Partition function of an Ising spin glass on a random graph

Spins σ = ±1 on sites a to i have H = −ΣJσσ′ over 14 bonds.
J = 1: ae, be, bh, ci, dh, ef, fi
J = −1: ac, bg, fh
J = 2: fg
J = −2: ag, bd, gh
Bound ln Z at kT = 3.

Bounds are rounded outwards (lower ones down, upper ones up), and the gaps between them come from the printed numbers.

As a trial state, keep only the tree ac, ag, bd, be, bg, fg, fi, gh. Correlations multiply along it, with t₁ = tanh(1/3) = 0.3215 and t₂ = tanh(2/3) = 0.5828, so the other bonds' J⟨σσ⟩ are: ae via gb, t₁²t₂; bh via g, t₁t₂; ci via agf, t₁²t₂²; dh via bg, −t₁t₂²; ef via bg, −t₁²t₂; fh via g, t₂². Gibbs–Bogoliubov adds (t₁t₂ + t₂² − t₁t₂² + t₁²t₂²)/T to 9 ln 2 + 4 ln cosh(1/3) + 4 ln cosh(2/3), so ln Z ≥ 7.437. Retuning the tree's correlations gives 7.481, with gh moving most, to −0.75.

If a random tree contains each bond with probability ρ, then H is the mean of tree models with couplings J/ρ, and convexity bounds ln Z from above. With the two trees
ac, ae, bh, ci, dh, ef, fg, gh
ag, bd, be, bg, ci, fg, fh, fi
equally likely, ln Z ≤ 9 ln 2 + (11/2) ln cosh(2/3) + (3/2) ln cosh(4/3) + ln cosh(1/3) ≤ 8.496. Weighting all spanning trees by Π|J| makes ρ = |J| times the effective resistance: it runs from about 0.37 on bh to about 0.75 on bd. The unrounded values give 8.433.

Any n sites can hold Σρ ≤ n − 1, and within that limit the best ρ evens out |J|/ρ. Taking the densest part each time, and then contracting it, gives the bonds among a, b, d, e, f, g, h, with Σ|J| = 15 for six tree bonds; then ac, ci, fi, with Σ|J| = 3 for two tree bonds. So ln Z ≤ 9 ln 2 + 6 ln cosh(5/6) + 2 ln cosh(1/2) ≤ 8.358, whatever the signs.

Splitting Z by the relative signs of some spins merges them into one, which feels the sum of their fields. Each line bounds one branch's ln Z with its own best ρ, after any constant ΣJσσ′/T among the merged spins.
e = g: field −a + 3f − 2h; 8 ln 2 + 2 ln cosh(1) + 2 ln cosh(2/3) + 3 ln cosh(4/9) ≤ 7.115
e = −g: field 3a + 2b − f + 2h; 8 ln 2 + ln cosh(1) + 3 ln cosh(8/9) + ln cosh(2/3) + 2 ln cosh(1/2) ≤ 7.483
e = g = d: field −a − 2b + 3f − h; 7 ln 2 + ln cosh(1) + 2 ln cosh(5/6) + 3 ln cosh(4/9) ≤ 6.200
e = g = −d: field −a + 2b + 3f − 3h; 7 ln 2 + 2 ln cosh(7/6) + ln cosh(1) + 3 ln cosh(4/9) ≤ 6.705
e = −g = d: field 3a − f + 3h; 7 ln 2 + 2 ln cosh(1) + ln cosh(2/3) + 2 ln cosh(1/2) + ln cosh(1/3) ≤ 6.222
e = −g = −d: field 3a + 4b − f + h; 7 ln 2 + ln cosh(4/3) + ln cosh(1) + 2 ln cosh(2/3) + 2 ln cosh(1/2) ≤ 6.649
e = g = d = h: field −a − b + 2f; −1/3 + 6 ln 2 + ln cosh(2/3) + 3 ln cosh(4/9) + ln cosh(1/3) ≤ 4.3747
e = g = d = −h: field −a − 3b + 4f; 1/3 + 6 ln 2 + ln cosh(4/3) + ln cosh(1) + 3 ln cosh(4/9) ≤ 5.9204
e = g = −d = h: field −a + 3b + 2f; −1 + 6 ln 2 + ln cosh(1) + ln cosh(2/3) + 3 ln cosh(4/9) ≤ 4.0872
e = g = −d = −h: field −a + b + 4f; 1 + 6 ln 2 + ln cosh(4/3) + 3 ln cosh(4/9) + ln cosh(1/3) ≤ 6.2079
e = −g = d = h: field 3a + b − 2f; 1 + 6 ln 2 + ln cosh(1) + ln cosh(2/3) + 2 ln cosh(1/2) + ln cosh(1/3) ≤ 6.0950
e = −g = d = −h: field 3a − b; −1 + 6 ln 2 + ln cosh(1) + 4 ln cosh(1/3) ≤ 3.8109
e = −g = −d = h: field 3a + 5b − 2f; 1/3 + 6 ln 2 + ln cosh(5/3) + ln cosh(1) + ln cosh(2/3) + 2 ln cosh(1/2) ≤ 6.3823
e = −g = −d = −h: field 3a + 3b; −1/3 + 6 ln 2 + 2 ln cosh(1) + 3 ln cosh(1/3) ≤ 4.8568
The table sums Z over these branches and those of further splits, giving each its own retuned tree for the lower bound. The spins are picked greedily for the upper bound, in an untimed search. Gaps are relative to ln Z − 9 ln 2, which by enumeration is 1.410.
spins merged | ln Z ≥ | ln Z ≤ | gap | time
eg | 7.544 | 8.009 | 33% | 0.07 s
egd | 7.569 | 7.858 | 20% | 0.1 s
egdh | 7.600 | 7.704 | 7.4% | 0.2 s
egdhb | 7.600 | 7.704 | 7.4% | 0.2 s
egdhba | 7.604 | 7.708 | 7.4% | 0.4 s

Of three rings of 3 bonds, bdh is frustrated; of six rings of 4 bonds, aefg, bdhg, befg and befh are frustrated. Enumeration gives the levels −14 (×2), −12 (×6), −10 (×10), −8 (×38), … and ln Z = 7.648. Bethe's choice ρ = 1 gives 7.614. At other temperatures, without branching, ln Z is bounded as follows.
T | tree ≥ | exact | reweighted ≤
12 | 6.31 | 6.33 | 6.39
6 | 6.54 | 6.61 | 6.81
3/2 | 10.83 | 10.99 | 13.16
3/4 | 19.55 | 19.57 | 24.74